A stack of six layers of electrons

Fermions with the Coulomb interaction fill parallel planes, each with density 1/(πr_s²) and a neutralizing background in that plane, with no tunnelling. In Hartree units, we bound the ground-state energy per particle, ε, for d = 4, 15 and 20.

Layer | Height z | Charge | r_s | Flavours | Principal masses
1 | 0 | −1 | 15 | 1 | 1
2 | d | −1 | 6 | 2 | 0.5
3 | 2d | −1 | 8 | 2 | 1, 4
4 | 3d | −1 | 8 | 6 | 1, 5
5 | 4d | −1 | 15 | 6 | 2
6 | 6d | −1 | 10 | 2 | 1

Bounds on ε are rounded outwards (lower ones down, upper ones up). Gaps and the trial's gain come from the printed numbers.

A layer with ν flavours has kinetic energy at least t = 1/(ν m r_s²), and its Fermi sea has the exchange energy −8/(3π√ν r_s), with m the masses' geometric mean and exchange reduced by the ellipse. From above, each layer is independently a sea, a polarized sea or a crystal (a polarized determinant of Gaussians on a triangular lattice). Let x be its share of the particles.

Layer | Share x | t | Exchange | Best state | Kinetic | Potential
1 | 64/1122 | 0.00444 | −0.0566 | crystal | 0.00890 | −0.0663
2 | 400/1122 | 0.0278 | −0.100 | polarized | 0.0556 | −0.1415
3 | 225/1122 | 0.00391 | −0.0728 | crystal | 0.0169 | −0.1218
4 | 225/1122 | 0.00116 | −0.0416 | crystal | 0.0162 | −0.1218
5 | 64/1122 | 0.000370 | −0.0231 | crystal | 0.00615 | −0.0685
6 | 144/1122 | 0.00500 | −0.0600 | crystal | 0.0173 | −0.0974
So Σxt = 0.0118 and ε ≤ −0.089.

From below (Onsager, Lieb–Narnhofer), smear each charge of layer i, and its background, over a ball of radius Rᵢ, and let zᵢⱼ be the layers' distances. By Newton's theorem that can only lower repulsion. The smeared energy is positive, once the self-energies 3x/(5R) are added. A sheet's potential is −2πn|z|, so unsmearing the backgrounds costs xᵢ⟨|zᵢⱼ + h − h′| − zᵢⱼ⟩/r_s,j² for each ordered pair of layers, h and h′ being heights in their balls. Within a layer that's 18xR/(35r_s²). For hollow shells 3/5 and 18/35 become 1/2 and 2/3.

d = 4 | 1 | 2 | 3 | 4 | 5 | 6
R | 6.9 | 5.4 | 5.4 | 6.2 | 7.5 | 9.8
R/r_s | 0.46 | 0.90 | 0.68 | 0.78 | 0.50 | 0.98
self-energy | 0.0050 | 0.0396 | 0.0223 | 0.0194 | 0.0046 | 0.0079
own background | 0.0009 | 0.0275 | 0.0087 | 0.0100 | 0.0010 | 0.0065
The overlap 2–3 (5.4 + 5.4 > 4) costs 0.0044, 3–4 (5.4 + 6.2 > 4) costs 0.0032, 1–2 (6.9 + 5.4 > 4) costs 0.0020, 4–5 (6.2 + 7.5 > 4) costs 0.0015 and 5–6 (7.5 + 9.8 > 8) costs 0.0004. The remaining overlaps 1–3, 1–4, 2–4, 2–5, 3–5 and 4–6 together cost 0.0004. So ε ≥ 0.0118 − 0.0988 − 0.0546 − 0.0119, which certifies −0.154.

d = 15 | 1 | 2 | 3 | 4 | 5 | 6
R | 14 | 6.5 | 8.6 | 8.5 | 14 | 10.8
R/r_s | 0.93 | 1.1 | 1.1 | 1.1 | 0.93 | 1.1
self-energy | 0.0024 | 0.0329 | 0.0140 | 0.0142 | 0.0024 | 0.0071
own background | 0.0018 | 0.0331 | 0.0139 | 0.0137 | 0.0018 | 0.0071
The overlaps 1–2, 2–3, 3–4 and 4–5 together cost 0.0001. So ε ≥ 0.0118 − 0.0730 − 0.0714 − 0.0001, which certifies −0.133.

d = 20 | 1 | 2 | 3 | 4 | 5 | 6
R | 16.1 | 6.5 | 8.6 | 8.6 | 15.9 | 10.8
R/r_s | 1.1 | 1.1 | 1.1 | 1.1 | 1.1 | 1.1
self-energy | 0.0021 | 0.0329 | 0.0140 | 0.0140 | 0.0022 | 0.0071
own background | 0.0021 | 0.0331 | 0.0139 | 0.0139 | 0.0021 | 0.0071
The overlaps 1–2 and 4–5 together cost less than 0.0001. So ε ≥ 0.0118 − 0.0723 − 0.0722 − 0.0001, which certifies −0.133.

ε ≥ | d = 4 | d = 15 | d = 20
equal shells | −0.165 (R = 4.8) | −0.143 (R = 6.5) | −0.143 (R = 6.5)
unequal shells | −0.161 | −0.139 | −0.139
unequal balls | −0.154 | −0.133 | −0.133
best gap/0.101, the trial's gain over Σxt | 64% | 44% | 44%